Stark shift of aminoacetonitrile at 5 kV/cm

Treat aminoacetonitrile (SMILES N#CCN), with the dihedral C–C–N–(lone pair) near 180°, as a rigid rotor with principal axes a, b and c, ignoring nuclear spin and any torsion or inversion (whose tunnelling can average away a component of a real dipole). Its calculated dipole (B3LYP/def2-SVPD) is 2.64 D along the a axis and 0.57 D along the b axis. With no angular momentum about the field, a state is a function of the field's direction n = (x, y, z) in the frame (a, b, c). In GHz, with its rounded rotational constants, a coupling of 0.5034 per D·kV/cm and L = −i n×∇ on the unit sphere,

H = 29.9 L_x² + 4.76 L_y² + 4.31 L_z² − 6.65x − 1.43y.

Bound its lowest eigenvalue E, and how well 5 kV/cm orients the dipole. All claims are about this model, not about experiment.

Bounds, including derived ones and any figure marked "at least", are rounded outwards (lower ones down, upper ones up), and the field term's minimum is rounded down. Gaps and percentages come from the printed bounds.

The field term alone gives E ≥ −6.80202. To use the kinetic energy, take Barta's bound E ≥ min Hψ/ψ with ψ = exp(k·n). The linear part of this local energy is (9.07k_x − 6.65)x + (34.21k_y − 1.43)y, when k_z = 0, and the rest is −29.9(n×k)_x² − 4.76(n×k)_y² − 4.31(n×k)_z². Cancelling the linear part, with k ≈ (0.733, 0.0418, 0), proves E ≥ −2.62. The better choice k = (0.57, 0.04, 0) has

Hψ/ψ ≈ −1.4801x − 0.0616y − 0.0069x² + 0.1965xy − 1.4003y² − 1.5944z².

Add 1.595(x² + y² + z² − 1), which is zero, and complete the squares:

1.588(x + 0.06188y − 0.466)² + 0.1886(y + 0.07949)² + 0.000636z² − 1.9411.

Done in exact fractions, this gives E ≥ −1.942.

From above, k = (0.66, 0.04, 0) has |⟨n⟩| = coth 2|k| − 1/(2|k|) = 0.3967023, with |k| = 0.6612110, and energy (0.3967023/0.6612110)(4.535·0.66² + 17.105·0.04² − 6.65·0.66 − 1.43·0.04). Hence E ≤ −1.4659.

For a convergent ladder, keep the spherical harmonics up to J, and within the rest replace the field term by its minimum, about −6.80202. That lowers H and leaves only shell J + 1 coupled; higher shells lie above 4.31(J + 2)(J + 3) − 6.80202. At J = 0 the coupled levels solve E = −6.65²/[3(2.268 − E)] − 1.43²/[3(27.408 − E)], the rest of shell 1 lies at 27.858, and the bound is the least of all these.

J | lower | Ritz (upper) | gap/|E| | time
0 | −2.9 | 0 | 197% | 4 ms
1 | −1.491 | −1.423 | 4.6% | 4 ms
2 | −1.47522 | −1.47478 | 0.030% | 5 ms
3 | −1.4751606 | −1.4751596 | 6.8×10⁻⁵% | 6 ms
4 | −1.4751605 | −1.4751604 | 6.8×10⁻⁶% | 7 ms

So the exponentials miss E by 32% from below and 0.63% from above, and the ladder passes them at J = 1 and J = 2. Second-order perturbation theory, −(6.65²/9.07 + 1.43²/34.21)/3 = −1.645, is too low by at least 0.16. Harmonic libration about the field, with quanta 7.657 and 8.937, gives half their sum less 6.80202, or 1.495, too high by at least 2.9. Taken alone, the dipole along a gives [−1.4576, −1.4575] and the dipole along b gives [−0.019919, −0.019918]; their sum is too low by at least 0.0022.

E is concave in the field, and its slope against the relative field is −√(6.65² + 1.43²)⟨cos⟩, for the angle between dipole and field. At 4.95 and 5.05 kV/cm it is at least −1.44846 and −1.50205, against at most −1.47516 midway. So (−1.44846 + 1.47516)/0.01 ≤ √(6.65² + 1.43²)⟨cos⟩ ≤ (−1.47516 + 1.50205)/0.01, and for aminoacetonitrile ⟨cos⟩ lies in [0.3925, 0.3954]. The last Ritz state has ⟨n⟩ = (0.398, 0.025, 0), uncertified, for a dipole along (0.978, 0.21, 0). The next eigenvalue of this H, 9.07 above E without a field, lies in [9.859906, 9.859907] by the last row's matrices, which is 11.3350 to 11.3351 above it.

Gaps and ratios use the printed bounds unless stated. Intermediate decimals and uncertified values are each rounded from full precision. The comparisons with E use the table's best bounds, which are tighter than the worked exponentials'.